Proving Temple's hypothesis for ¹A₁′, ³E₁′ and ¹E₁′ in two electrons on six charges 3/4 (centred pentagon, R = 2.5 bohr)

Two electrons move in the continuum around fixed point charges: X(2), X(3), X(4), X(5) and X(6) go round a regular pentagon, at a distance R from X(1) at its centre, where R = 2.5. In atomic units Ĥ = h₁ + h₂ + 1/r₁₂, with h = −∇²/2 − (3/4)/r_X(1) − (3/4)/r_X(2) − (3/4)/r_X(3) − (3/4)/r_X(4) − (3/4)/r_X(5) − (3/4)/r_X(6). Energies omit the Coulomb energy among the centres, 5·(9/16)/2.5 + 5·(9/16)/2.939 + 5·(9/16)/4.755 ≈ 2.673. The point group is D5h, with X(1) at (0, 0, 0) and X(2) at (2.50, 0, 0) and the others placed by symmetry. In each of the sectors ¹A₁′ (totally symmetric), ³E₁′ (transforming like x) and ¹E₁′, the levels are E₀ ≤ E₁ ≤ …, with each multiplet counted once. How much repulsion must a bound on E₁ keep for Temple's inequality to bound E₀?

Bounds are rounded outwards (lower ones and ρ down, upper ones up). Gaps and widths come from the printed numbers, and the gaps are rounded up.

For a normalized ψ of K symmetrized correlated Gaussians, λ = ⟨Ĥ⟩ is an upper bound and r = (Ĥ − λ)ψ is the residual. If λ < ρ ≤ E₁, then (Ĥ − E₀)(Ĥ − ρ) ≥ 0, which gives Temple's E₀ ≥ λ − ‖r‖²/(ρ − λ). Even with half its kinetic energy, h is certified to stay above −2.2. So with T the electrons' kinetic energy and any s > 0, Ĥ + c ≥ (T + s)/2 for c = 4.4 + s/2. Dividing the product by Ĥ + c discounts the residual's short wavelengths, and gives the weighted bound E₀ ≥ λ − μ(ρ + c)/(ρ − λ) for a certified μ ≥ 2⟨r|(T + s)⁻¹|r⟩. Both norms are rounded up far enough to cover the rounding of λ.

The states of h below −0.54 are counted by the eigenvalues above 1 of its Birman–Schwinger kernel. Expanding that in 1224 Sturmians, with a bound on the rest, shows that eigenvalue number 24 is at most 0.958, so there are only 23: 4×a₁′ + 3×e₁′ + 3×a₂″ + 3×e₂′ + e₁″ + e₂″. Gaussian orbitals |i⟩ approximate those, and e₁″ + a₁′ + e₁′ + e₂′ more allow for correlation. Bounds on their residuals prove h ≥ Σ eᵢ|i⟩⟨i| − 0.54(1 − P), where P projects on all 30. These are the main ones used below, with their radius about the centre of charge, their mean inverse distance from each kind of centre (which shows where they sit) and their e:

orbital | √⟨r²⟩ | ⟨1/r_X(1)⟩ | ⟨1/r_X(2)⟩ | e
1a₁′ | 1.84 | 0.84 | 0.41 | −1.7694
1e₁′ | 2.62 | 0.45 | 0.43 | −1.4043
2a₁′ | 2.98 | 0.65 | 0.38 | −1.1232
1e₂′ | 3.1 | 0.37 | 0.42 | −1.0990
3a₁′ | 3.8 | 0.32 | 0.27 | −0.8055
2e₁′ | 4.6 | 0.31 | 0.26 | −0.7433
3e₁′ | 4.7 | 0.25 | 0.24 | −0.5816

Without repulsion a configuration has its bare energy, the sum of its e. A state with an electron outside P is only known to lie above −1.7694 − 0.54 = −2.3094, a ceiling on every bound from these orbitals. Bazley's projection restores part of the repulsion: by Cauchy–Schwarz, 1/r₁₂ is at least the operator that is (Q r₁₂ Q)⁻¹ on a set Q of configurations and 0 elsewhere, so that replacement lowers every level. A bound is set either by an eigenvalue of the matrix inside Q or by something left outside. Q starts from the lowest two configurations. Each later step adds the lowest one outside if that holds the bound down, and otherwise the one that gains most at that step. The first few give a certificate: with their bare energies D on a diagonal and a rounded matrix M ≥ Q r₁₂ Q, completing squares in D + M⁻¹ − x leaves as many negative ones as there are eigenvalues below x. That is done with the exact M⁻¹ and shown rounded, without terms under 0.0005, and rounding M and x can leave it a little below the table's row for the same configurations. The conclusions use each table's last row, and not these short certificates. Each table also shows how far below λ the two bounds on E₀ fall with that ρ, rounded up.

¹A₁′ has 5·6/2 (a₁′⊗a₁′) + 4·5/2 (e₁′⊗e₁′) + 3·4/2 (a₂″⊗a₂″) + 4·5/2 (e₂′⊗e₂′) + 2·3/2 (e₁″⊗e₁″) + 1·2/2 (e₂″⊗e₂″) = 45 configurations. With K = 64 (36 s), λ = −3.0703574, ‖r‖² = 0.0148, s = 1, c = 4.9 and μ = 2.03×10⁻⁵.

added to Q | its bare energy | ρ set by | ρ | ρ − λ | Temple gap | weighted gap
nothing |  | 1a₁′ 2a₁′ | −2.893 | 0.1773574 | 0.0835 | 0.0002298
(1a₁′)² | −1.7694 − 1.7694 = −3.5388 | 1a₁′ 2a₁′ | −2.893 | 0.1773574 | 0.0835 | 0.0002298
1a₁′ 2a₁′ | −1.7694 − 1.1232 = −2.8926 | (1e₁′)² | −2.809 | 0.2613574 | 0.0567 | 0.0001625
(1e₁′)² | −1.4043 − 1.4043 = −2.8086 | 1a₁′ 3a₁′ | −2.575 | 0.4953574 | 0.0299 | 0.0000953
1a₁′ 3a₁′ | −1.7694 − 0.8055 = −2.5749 | Q's matrix | −2.551 | 0.5193574 | 0.0285 | 0.0000919
(2a₁′)² | −1.1232 − 1.1232 = −2.2464 | Q's matrix | −2.542 | 0.5283574 | 0.0281 | 0.0000906
1e₁′ 2e₁′ | −1.4043 − 0.7433 = −2.1476 | Q's matrix | −2.534 | 0.5363574 | 0.0276 | 0.0000896
all 45 |  | Q's matrix | −2.515 | 0.5553574 | 0.0267 | 0.0000872

Dropping the repulsion already gives ρ > λ. For the first three, with x = −2.553:

rows of M | rows of M⁻¹, to four decimals | diagonal of D + M⁻¹ − x
2.38  −0.74  0.61 | 0.4660  0.0957  −0.0626 | −0.5198
−0.74  3.08  −0.80 | 0.0957  0.3660  0.0706 | 0.0264
0.61  −0.80  3.32 | −0.0626  0.0706  0.3297 | 0.0741

The quadratic form is about −0.520(v₁ − 0.184v₂ + 0.120v₃)² + 0.0816(v₃ + 0.724v₂)² + 0.0013v₂². Outside Q nothing is below 1a₁′ 3a₁′ at −2.5749, so E₁ ≥ −2.5749.

³E₁′ has 5·4 (a₁′⊗e₁′) + 4·4 (e₁′⊗e₂′) + 3·2 (a₂″⊗e₁″) + 4·3/2 (e₂′⊗e₂′) + 2·1 (e₁″⊗e₂″) = 50 configurations. With K = 128 (130 s), λ = −2.8574242, ‖r‖² = 0.00797, s = 1, c = 4.9 and μ = 6.12×10⁻⁶.

added to Q | its bare energy | ρ set by | ρ | ρ − λ | Temple gap | weighted gap
nothing |  | 1e₁′ 2a₁′ | −2.528 | 0.3294242 | 0.0242 | 0.0000441
1a₁′ 1e₁′ | −1.7694 − 1.4043 = −3.1737 | 1e₁′ 2a₁′ | −2.528 | 0.3294242 | 0.0242 | 0.0000441
1e₁′ 2a₁′ | −1.4043 − 1.1232 = −2.5275 | 1a₁′ 2e₁′ | −2.513 | 0.3444242 | 0.0232 | 0.0000425
1a₁′ 2e₁′ | −1.7694 − 0.7433 = −2.5127 | 1e₁′ 1e₂′ | −2.504 | 0.3534242 | 0.0226 | 0.0000415
1e₁′ 1e₂′ | −1.4043 − 1.0990 = −2.5033 | 1a₁′ 3e₁′ | −2.351 | 0.5064242 | 0.0158 | 0.0000309
1a₁′ 3e₁′ | −1.7694 − 0.5816 = −2.3510 | ceiling | −2.310 | 0.5474242 | 0.0146 | 0.0000290

Dropping the repulsion already gives ρ > λ. For the first three, with x = −2.293:

rows of M | rows of M⁻¹, to four decimals | diagonal of D + M⁻¹ − x
3.42  −0.78  −0.52 | 0.3103  0.0577  0.0314 | −0.5704
−0.78  4.05  0.27 | 0.0577  0.2586  −0.0086 | 0.0241
−0.52  0.27  4.64 | 0.0314  −0.0086  0.2195 | −0.0002

The quadratic form is about −0.570(v₁ − 0.101v₂ − 0.055v₃)² + 0.0299(v₂ − 0.181v₃)² + 0.0006v₃². Outside Q nothing is below 1e₁′ 1e₂′ at −2.5033, so E₁ ≥ −2.5033.

¹E₁′ has 5·4 (a₁′⊗e₁′) + 4·4 (e₁′⊗e₂′) + 3·2 (a₂″⊗e₁″) + 4·5/2 (e₂′⊗e₂′) + 2·1 (e₁″⊗e₂″) + 1·2/2 (e₂″⊗e₂″) = 55 configurations. With K = 128 (130 s), λ = −2.7371163, ‖r‖² = 0.00926, s = 1, c = 4.9 and μ = 1.43×10⁻⁵.

added to Q | its bare energy | ρ set by | ρ | ρ − λ | Temple gap | weighted gap
nothing |  | 1e₁′ 2a₁′ | −2.528 | 0.2091163 | 0.0443 | 0.0001623
1a₁′ 1e₁′ | −1.7694 − 1.4043 = −3.1737 | 1e₁′ 2a₁′ | −2.528 | 0.2091163 | 0.0443 | 0.0001623
1e₁′ 2a₁′ | −1.4043 − 1.1232 = −2.5275 | 1a₁′ 2e₁′ | −2.513 | 0.2241163 | 0.0414 | 0.0001524
1a₁′ 2e₁′ | −1.7694 − 0.7433 = −2.5127 | 1e₁′ 1e₂′ | −2.504 | 0.2331163 | 0.0398 | 0.0001470
1e₁′ 1e₂′ | −1.4043 − 1.0990 = −2.5033 | 1a₁′ 3e₁′ | −2.351 | 0.3861163 | 0.0240 | 0.0000945
1a₁′ 3e₁′ | −1.7694 − 0.5816 = −2.3510 | ceiling | −2.310 | 0.4271163 | 0.0217 | 0.0000868

Dropping the repulsion already gives ρ > λ. For the first three, with x = −2.29:

rows of M | rows of M⁻¹, to four decimals | diagonal of D + M⁻¹ − x
2.55  −0.02  −0.66 | 0.4074  −0.0053  0.0591 | −0.4763
−0.02  3.24  0.43 | −0.0053  0.3126  −0.0301 | 0.0751
−0.66  0.43  4.59 | 0.0591  −0.0301  0.2292 | 0.0065

The quadratic form is about −0.476(v₁ + 0.011v₂ − 0.124v₃)² + 0.0752(v₂ − 0.409v₃)² + 0.0013v₃². Outside Q nothing is below 1e₁′ 1e₂′ at −2.5033, so E₁ ≥ −2.5033.

Below, E₀ is enclosed by λ and the smallest gap. Separate Ritz calculations bound E₁ from above. The width of E₀'s enclosure is given relative to the ionization energy (the ion's ground energy, from a separate trial function, less this level's upper bound: −1.769 + 3.070 = 1.301 for ¹A₁′, −1.769 + 2.857 = 1.088 for ³E₁′, −1.769 + 2.737 = 0.968 for ¹E₁′).

sector | leading configurations of E₀ → E₁ (uncertified) | E₀ | width | E₁ | E₁ − E₀
¹A₁′ | (1a₁′)² (90%) → 1a₁′ 2a₁′ (48%) | [−3.0704446, −3.0703574] | 0.0067% | [−2.515, −2.491] | [0.555, 0.580]
³E₁′ | 1a₁′ 1e₁′ (97%) → not identified | [−2.8574532, −2.8574242] | 0.0027% | [−2.31, −2.266] | [0.547, 0.592]
¹E₁′ | 1a₁′ 1e₁′ (92%) → not identified | [−2.7372031, −2.7371163] | 0.0090% | [−2.31, −2.275] | [0.427, 0.463]

The second Ritz value of ψ's Gaussians, −2.476 in ¹A₁′, −2.261 in ³E₁′ and −2.271 in ¹E₁′, is above E₁ and would be a false ρ. The lowest triplet is ³E₁′, as the same methods give ³A₁′ ≥ −2.5773, ³E₂′ ≥ −2.5600, ³A₂″ ≥ −2.5499 and at least −2.5078 in every other sector.